Error bounds on the spin population of C in quartet MgC⁺

MgC⁺ has a bond of 2.00 Å, with z pointing from Mg to C. Ĥ is the Coulomb Hamiltonian of 5 electrons (12 more are frozen) in 8 orbitals: 5σ² 6σ¹ 2π² of Hartree–Fock (ROHF) in cc-pVTZ, and the 4 virtual combinations closest to the ANO-RCC-MB space. Its rounded integrals define a finite-basis problem, not the continuum one. Energies are in mEh, with totals counted from E(ROHF) = −237.086 Eh. The spin-averaged Fock levels are 5σ −864 (75% on C), 6σ −343 (88% on C), 2π −285 (92% on C), 7σ −227 (91% on Mg), 3π −98 (92% on Mg) and 8σ 81 (72% on Mg). Percentages are uncertified weights of orbitals on atoms and, below, of vectors in excitations i → a of the ROHF determinant (only the largest are listed).

ψ is the lowest of 144 ⁴A₂ states (in C₂v), and A is the spin population of C, n↑ − n↓ on that atom for the largest S_z. Operators are projected on these states. Atomic orbitals are the valence ANO-RCC-MB functions, projected on the active orbitals and Löwdin-orthogonalized. Enclose ⟨A⟩ in ψ from the means E, a and standard deviations σ, Δ of Ĥ, A in trial states φ: configuration interaction truncated by excitation rank. A sharp floor under the second level may be used. Bounds are rounded outwards. Widths are taken from the printed bounds; other table entries, intermediate steps and diagnostics use unrounded values.

As an exception, ratios quoted in the text come from the printed numbers. Bounds on sin θ are rounded up, and the worst-case cos θ down.

The one-electron matrix of n↑ has the rounded eigenvalues 0 (×4), 1 (×4). Filling the unrounded ones from either end with 4 up spins and 1 down spin gives A₋ = −1 ≤ A ≤ A₊ = 4. Shell by shell, ROHF gives 0.8845 (6σ) + 2×0.9247 (2π) ≈ 2.734. The determinant's Δ² = 0.670² is 45% 5σ → 8σ, 31% 2π → 3π and 14% 6σ → 7σ, and its σ² = 132² is 21% 5σ² → 8σ², 18% 5σ 2π → 3π 8σ and 7.8% 5σ 2π → 6σ 3π. The second ⁴A₂ level (75% 6σ → 7σ), rounded down, is β = 99. A verified Cholesky factorization of Ĥ − β plus a rank-one term proves that only ψ lies below it (this step needs the whole matrix, and is not timed below).

Write ψ = φ cos θ + χ sin θ, with χ ⊥ φ. Any admixture of levels above β adds to the spread of φ's energy, so (Temple, Eckart) tan θ ≤ σ/(β − E), which for CISD is 36.71/(99 + 22.4): at worst, sin θ = 0.290 and cos θ = 0.9570. If B ⪰ 0 has mean b in φ, Cauchy–Schwarz gives ⟨B⟩ ≥ ⟨ψ|B|φ⟩²/b ≥ (b cos θ − Δ sin θ)²/b for a positive bracket (Weinhold). Here a = 2.637 and Δ = 0.7286. For B = A + 1 the bracket is 3.637×0.9570 − 0.7286×0.290 = 3.269, so ⟨A⟩ ≥ −1 + 3.269²/3.637 ≈ 1.9. For B = 4 − A the bracket is 1.363×0.9570 − 0.7286×0.290 = 1.093, so ⟨A⟩ ≤ 4 − 1.093²/1.363 ≈ 3.13.

The same steps for each trial state, with the milliseconds taken to find it, give:
φ | dimension | ms | E | σ | a | Δ | sin θ ≤ | lower | upper
ROHF | 1 | <0.1 | 0.0 | 132 | 2.734 | 0.670 | 0.801 | −0.23 | 3.97
CIS | 14 | 0.1 | −3.6 | 125 | 2.712 | 0.687 | 0.774 | −0.11 | 3.94
CISD | 59 | 0.2 | −22.4 | 36.7 | 2.637 | 0.729 | 0.290 | 1.94 | 3.13
CISDT | 116 | 0.5 | −23.3 | 5.88 | 2.644 | 0.723 | 0.0481 | 2.56 | 2.72
CISDTQ | 142 | 0.9 | −23.3 | 1.70 | 2.644 | 0.723 | 0.0140 | 2.623 | 2.665

The ROHF value, 2.7339, is first excluded by CISDT, and CISDTQ proves that correlation in this space lowers ⟨A⟩ by 0.068 to 0.111. ⟨A⟩ is positive, as CISD is the first to prove. The width at CISDTQ is 47% of 0.0900, the distance from ROHF's 2.7339 to the uncertified true 2.6439.

Diagonalization (uncertified) gives E₀ = −23.29 and ⟨A⟩ = 2.6439, and locates the slack. For some of the trial states, the table compares the bound on sin θ that an exact E₀ would allow with the true value, and then shows what the error χ is made of and how much it changes ⟨A⟩:
φ | E − E₀ | Eckart's √((E − E₀)/(β − E₀)) | true sin θ | χ | unsigned cosine of χ and (A − a)φ | linear term, sin 2θ ⟨χ, Aφ⟩ | ⟨A⟩ − a
CISD | 0.94 | 0.088 | 0.030 | 81% triples | 0.17 | 0.0074 | 0.0065
CISDT | 0.016 | 0.012 | 0.0028 | 89% quadruples | 0.097 | −0.00039 | −0.00040
CISDTQ | 0.00090 | 0.0028 | 0.00054 | 95% 5-fold excitations | 0.015 | −1.2×10⁻⁵ | −1.2×10⁻⁵

At CISDT, the bound on sin θ is 17 times the truth: it allows for an error only 122 above E₀, while the root-mean-square excitation is 2120. For CISDT, (A − a)φ is 96% singles and χ mainly quadruples, and taking the two as parallel overstates the linear term 10-fold.

With CISDTQ's sin θ ≤ 0.0140, other observables are bounded too:
observable | range | ROHF | a | Δ | lower | upper
mean square charge of Mg, (n − 2)², where n counts the electrons in its valence atomic orbitals | [0, 9] | 2.098 | 1.725 | 1.50 | 1.683 | 1.769
dipole moment μ_z, Σqz over all charges q, about the centre of nuclear charge (in D) | [−15, 42.8] | −7.49 | −6.46 | 5.24 | −6.61 | −6.30

Varying Mg–C, with new orbitals, CISDTQ gives:
Mg–C | β − E | σ | sin θ ≤ | range | a | Δ | lower | upper
1.70 Å | 149 | 1.69 | 0.0114 | [−1, 4] | 2.712 | 0.705 | 2.695 | 2.729
2.00 Å | 122 | 1.70 | 0.0140 | [−1, 4] | 2.644 | 0.723 | 2.623 | 2.665
2.30 Å | 96 | 1.58 | 0.0166 | [−1, 4] | 2.474 | 0.713 | 2.449 | 2.498
2.70 Å | 88 | 0.755 | 0.00857 | [−1, 4] | 2.159 | 0.527 | 2.149 | 2.169
3.20 Å | 101 | 0.197 | 0.00195 | [−1, 4] | 2.0307 | 0.281 | 2.0296 | 2.0319

So ⟨A⟩ falls at each step from 1.70 Å to 3.20 Å.